The ground-state spin of Cr₈ as a doubly bridged double cubane

All 8 sites are Cr³⁺ (s = 3/2). H = Σ J Sᵢ·Sⱼ over 14 bonds (model values, cm⁻¹):
J = 6 on 1–2, 1–3, 1–4, 2–3, 2–4, 3–4, 5–6, 5–7, 5–8, 6–7, 6–8, 7–8
J = 4 on 3–6, 4–5
Without diagonalizing, which total spin from 0 to 12 has the least energy E(S)? M is the total Sᶻ.

Bounds are rounded outwards (lower ones down, upper ones up). Differences and the percentage come from the printed bounds.

Lieb–Mattis fails on the loop 1–2–3–1, with its 3 antiferromagnetic bonds. A best collinear state turns 2, 3, 5, 7 down and frustrates 1–4, 2–3, 5–7, 6–8, for an energy −180 + 2×54 = −72 and |M| = 0.

S(A) sums the spins on the sites A, and a ⊗ b → c gives the sizes of two spins and of their sum. In a coupled state Sᵢ acts as gᵢS(A) (projection theorem), with g = 1 at first. Joining A to B adds the energy K times the product S(A)·S(B), where K = Σ J gᵢgⱼ over the bonds between them:
  Align S(3,5) to 3: g = 1/2.
  Align S(4,6) to 3: g = 1/2.
  S₇ with S₈, 3/2 ⊗ 3/2 → 0: product (0 − 3.75 − 3.75)/2 = −3.75, K = 6, energy −22.5.
  S₁ with S₂, 3/2 ⊗ 3/2 → 0: product (0 − 3.75 − 3.75)/2 = −3.75, K = 6, energy −22.5.
  S(3,5) with S(4,6), 3 ⊗ 3 → 0: product (0 − 12 − 12)/2 = −12, K = 2×6×(1/2)×(1/2) + 2×4×(1/2)×(1/2) = 5, energy −60.
So min E ≤ −2×22.5 − 60 = −105, with S = 0. A matrix-product state certifies E(0) ≤ −105.42. Any sector with a lower bound above that is out.

Split H − 12M into solvable pieces, whose minima add up to a lower bound. M′ is a piece's own M:
  4 S₃·S₆ is least at 3/2 ⊗ 3/2 → 0: 4×(−3.75) = −15; likewise S₄·S₅
  3 S(1,2,3,4)² − 12M′ is least at spin 1: 3×2 − 12×1 = −6; likewise S(5,6,7,8)²
The pieces' fields total 12 on every site. Subtract the squares' s(s+1) terms, 90. The sum is −2×15 − 2×6 − 90 = −132, so at M = S, E(S) ≥ −132 + 12S. That reaches −105.42 at S ≈ 2.22, and excludes S ≥ 3.

A moment bound minimizes ⟨H⟩ requiring only ⟨O†O⟩ ≥ 0 for spin polynomials O of a given degree (at degree 3, scalars and vectors on connected sites), and that S² acts as S(S+1) in the moments used. Optimality adds two facts about a sector's lowest state: ⟨[H, Sᵢ·Sⱼ×Sₖ]⟩ = 0, and ⟨[O, [H, O]]⟩ ≥ 0 for O = Σ c Sᵢ·Sⱼ. Certified bounds on E(S) (costs are for S = 0), with a dash where one wasn't run:
S | multiplets | degree 1 (7 moments, <0.1 s) ≥ | degree 2 (67, <0.1 s) ≥ | + optimality (67, 0.1 s) ≥ | + degree 3 (278, 0.5 s) ≥ | trial ≤
0 | 364 | −120.01 | −105.48 | −105.48 | −105.43 | −105.42
1 | 1000 | −117.01 | −102.38 | −102.33 | −101.95 | −101.19
2 | 1400 | −111.01 | −96.15 | – | – | –
The spins not listed are already excluded.

Degree 1 removes none; degree 2 removes S = 1 and 2. E(0) is enclosed to 0.01 cm⁻¹ (0.0095% of 105.42). So the ground state has S = 0, as the collinear state suggests. The lowest level of another spin lies between −101.95 + 105.42 = 3.47 and −101.19 + 105.43 = 4.24 cm⁻¹ higher.

Uncertified, symmetrized ⟨Sᵢ·Sⱼ⟩ at S = 0 in the last relaxation (trial state in brackets), for one bond of each symmetry class: −3.75 (−3.75) on 1–2, −0.0001 (0.00) on 1–3, −3.19 (−3.19) on 3–4, −2.76 (−2.76) on 3–6.